Torsional levels of isothiazole-5-carbaldehyde

Let φ be the S–C–C–O dihedral angle of isothiazole-5-carbaldehyde (SMILES O=Cc1ccns1). In cm⁻¹, on 2π-periodic functions,

H = −(d/dφ)F(d/dφ) + V, F = 1.86 − 0.04 cos φ + 0.11 cos 2φ,
V = 1387 − 134 cos φ − 1253 cos 2φ.

V was fitted to MP2/def2-TZVP energies along a relaxed scan (rms error 9 cm⁻¹), and F to the inverse reduced moment of inertia; the rounded numbers define H. Let E₀ < E₁ < … be the levels whose states are even in φ. Bound the ground level E₀ and the spacings above it, and find what they prove about the shape of isothiazole-5-carbaldehyde. All claims are about this model, not about experiment.

Bounds, including derived ones, the tabulated min U and any figure marked "at least", are rounded outwards (lower ones down, upper ones up). Percentages come from the printed numbers.

Between 0° and 180°, V peaks at 92° (2641.8). The well at 0° has V = 0.000 and V″ = 5146.00, so its harmonic quantum is √(2·1.93000·5146.00) = 140.938 and its harmonic ground level 70.469. The well at 180° has V = 268.000 and V″ = 4878.00, so its harmonic quantum is √(2·2.01000·4878.00) = 140.034 and its harmonic ground level 338.017.

For any S(φ), Barta's inequality with exp S gives E₀ ≥ min U, where U = V − (FS′)′ − FS′². A cosine series S makes U a polynomial in cos φ, whose minimum is checked by Sturm's theorem.

S = 36.16 cos φ gives U ≈ 206.940 − 55.656 cos φ − 110.344 cos 2φ − 7.109 cos 3φ + 35.958 cos 4φ, with the minima 69.743 at 6° and 182 at 152°.

S = 37.285 cos φ − 0.278 cos 2φ gives a U with the minima 69.7729 at 7° and 69.9422 at 134°.

S = 37.846203 cos φ − 0.070444 cos 2φ − 0.1527058 cos 3φ gives a U with the minima 69.846844 at 0°, 69.846843 at 12° and 69.846949 at 107°.

cosines in S | best min U found | distance to the upper bound 69.847071, relative to the zero-point energy 69.8 | time
1 | 69.74 | 0.15% | 80 ms
2 | 69.772 | 0.11% | 100 ms
3 | 69.84684 | 0.00033% | 200 ms

Excited levels need another argument. Keep cos mφ for m ≤ M. Within the omitted waves H ≥ 1.74m², and only the first 2 of them couple back, so a finite matrix bounds every level from below. That floor passes E₁ only from m ≈ √(337.3/1.74) = 13.9. The upper ends are Ritz values, and the results after this table use M = 36. Rows that would repeat the one above are left out.

M | E₀ | E₁ | time
6 | [−253, 127] | [−150, 389] | 5 ms
12 | [−45, 73] | [73, 340] | 8 ms
18 | [69.776, 69.866] | [281, 338] | 10 ms
24 | [69.847039, 69.847092] | [337.325054, 337.325084] | 20 ms
30 | [69.847070, 69.847071] | [337.325075, 337.325076] | 20 ms

In this table Barta's bound with 3 cosines is passed at M = 24. The lowest harmonic level, 70.469, is too high by at least 0.62.

With E₁ in [337.325075, 337.325076], the spacing E₁ − E₀ is 267.47 to 267.48. The same truncation works in the other sector, where the bounds are subtracted before rounding. Among sin mφ, the lowest level is 138.83 to 138.84 above E₀. E₀ is about 2572.0 below the lowest peak, at 92°.

Which levels belong to the well at 180°? A Ritz vector's residual, over the certified distance to the neighbouring levels, bounds the error in any probability (Davis–Kahan), here by 2×10⁻⁶. The weights from 92° to 180°, with its symmetric images, are:

level | energy | weight
E₀ | [69.847070, 69.847071] | ≤ 0.001
E₁ | [337.325075, 337.325076] | ≥ 0.999

So E₁ is the first of these levels to lie mostly in that range, and it is below the well's rim, 2641.8. That conformer of isothiazole-5-carbaldehyde is 267.47 to 267.48 cm⁻¹ above the ground level. Against the well at 0°, the minima alone would say 268.00, and the harmonic levels 267.55.

Gaps and ratios use the printed bounds unless stated. Intermediate decimals and uncertified values are each rounded from full precision.